Bounds from concavity in the Hubbard model on the tetramerized chain at n = 1/2

Spin-½ electrons move on an infinite one-dimensional lattice with sites A, B, C and D in each cell. Each cell's bonds, with the far end's cell offset in brackets, are of three types:
  α (in tetramers): A–B, C–D, with t = 1
  β (in tetramers): B–C, with t = 1
  γ (between tetramers): D–A(1), with t = 0.8
Each site has two bonds.

  H = −Σ_bonds t T_ij + Σ_sites U d_i,

with T_ij = Σ_σ (c†_iσ c_jσ + h.c.), n_i = n_i↑ + n_i↓ and d_i = n_i↑ n_i↓. Here U = 16. There are n = 1/2 electrons per site, or 2 per cell, and e is the ground-state energy per site. What do energy bounds at other values of U prove about w = ⟨∂H/∂U⟩ per site, in any ground state at U = 16?

Bounds on e and w are rounded outwards (lower ones down, upper ones up). Gaps come from the printed numbers.

Here w = 0.5⟨d_i on A and D⟩ + 0.5⟨d_i on B and C⟩, averaged over equivalent terms. The ground state at U = 16 is a trial state at any other U, so e(U) ≤ e(16) + (U − 16)w. A lower bound at a larger U therefore limits w from below, and one at a smaller U from above.

Lower bounds come from Anderson's argument. In a symmetry-averaged state equivalent terms have equal means, so one cell of H − μ Σ n_i has the same mean as any cluster operator h with the same total coefficient for each type of term. That mean is at least the lowest level of h over all particle numbers. The equivalent sites are A ~ D and B ~ C. The coefficients are optimized on the sites B0 C0 D0 A1, and then on A0 B0 C0 D0 A1 B1 C1 D1, there with T_ij and S_i·S_j allowed on further pairs (S_i the spin at i), in 7 s a point. Sites are named by position, so B1 is site B of cell 1. Upper bounds are from matrix-product states of bond dimension up to 56. The gap between the two is given relative to the energy that the upper bound gains over uncorrelated sites, filled at random so as to minimize just the on-site terms. These have energy 0.

At U = 16, with sites numbered from 1 as listed, the coefficients on four sites, at μ = −0.01, round to
  h = −2 T_23 − T_12 − 0.8 T_34 + 25.78 d_3 + 6.22 d_4 + 7.41 d_1 + 24.59 d_2 + 0.24 n_3 − 0.22 n_4 − 0.18 n_1 + 0.2 n_2.
With 0, 1, 2, … electrons the lowest levels are about 0.00, −2.19, −2.868, −2.80, −0.91, 5.24, 12.56, 36.55, 64.08. The proved minimum gives e ≥ [−2.8683 − 0.01 × 2]/4 ≥ −0.7221.

At U = 32, the coefficients on four sites, at μ = 0, round to
  h = −2 T_23 − T_12 − 0.8 T_34 + 50.42 d_3 + 13.58 d_4 + 15.71 d_1 + 48.29 d_2 + 0.12 n_3 − 0.12 n_4 − 0.11 n_1 + 0.11 n_2.
The levels are about 0.00, −2.27, −2.796, −2.60, −0.46, 13.06, 28.69, 76.24, 128.00. The proved minimum gives e ≥ −2.7962/4 ≥ −0.6991.

The table's other lower bounds, including all those on 8 sites, come from separate certificates that are not shown. Unless stated otherwise, what follows uses the better lower bound in each row.
U | lower bound, 4 sites | lower bound, 8 sites | upper bound | gap
0 | −0.9525 | −0.8823 | – | –
4 | −0.8093 | −0.7404 | – | –
8 | −0.7594 | −0.6943 | −0.6760 | 2.7%
12 | −0.7357 | −0.6735 | – | –
16 | −0.7221 | −0.6620 | −0.6451 | 2.6%
24 | −0.7071 | −0.6496 | – | –
32 | −0.6991 | −0.6431 | −0.6275 | 2.5%
48 | −0.6907 | −0.6364 | – | –
64 | −0.6863 | −0.6330 | – | –

The chords from U = 16 are:
  to 0: w ≤ (−0.6451 + 0.8823)/16 ≤ 0.015
  to 4: w ≤ (−0.6451 + 0.7404)/12 ≤ 0.008
  to 8: w ≤ (−0.6451 + 0.6943)/8 ≤ 0.007
  to 12: w ≤ (−0.6451 + 0.6735)/4 ≤ 0.008
  to 24: w ≥ (−0.6496 + 0.6451)/8 ≥ −0.001
  to 32: w ≥ (−0.6431 + 0.6451)/16 ≥ 0.000
  to 48: w ≥ (−0.6364 + 0.6451)/32 ≥ 0.000
  to 64: w ≥ (−0.6330 + 0.6451)/48 ≥ 0.000
So 0.000 ≤ w ≤ 0.007, from U = 48 and 8. The trial state has 0.002 (uncertified). With four sites the range is −0.001 to 0.014. The short chord to 24 is not the best, and over so small a step the gap 0.0169 amounts to 0.0021 in w. The lower limit adds nothing to the obvious w ≥ 0.

At U = 8 the best chords go to 16 and 4: w ≥ (−0.6620 + 0.6760)/8 ≥ 0.001 and w ≤ (−0.6760 + 0.7404)/4 ≤ 0.017, against 0.007 in the trial state.
At U = 32 the best chords go to 64 and 16: w ≥ (−0.6330 + 0.6275)/32 ≥ −0.001 and w ≤ (−0.6275 + 0.6620)/16 ≤ 0.003, against 0.001 in the trial state.
These two ranges overlap, so they do not prove that w changes at all. Concavity also fills in the table: e(20) is at least the average of −0.6620 and −0.6496, so at least −0.6558, and at most −0.6451 + 4 × (0.007) ≤ −0.6171.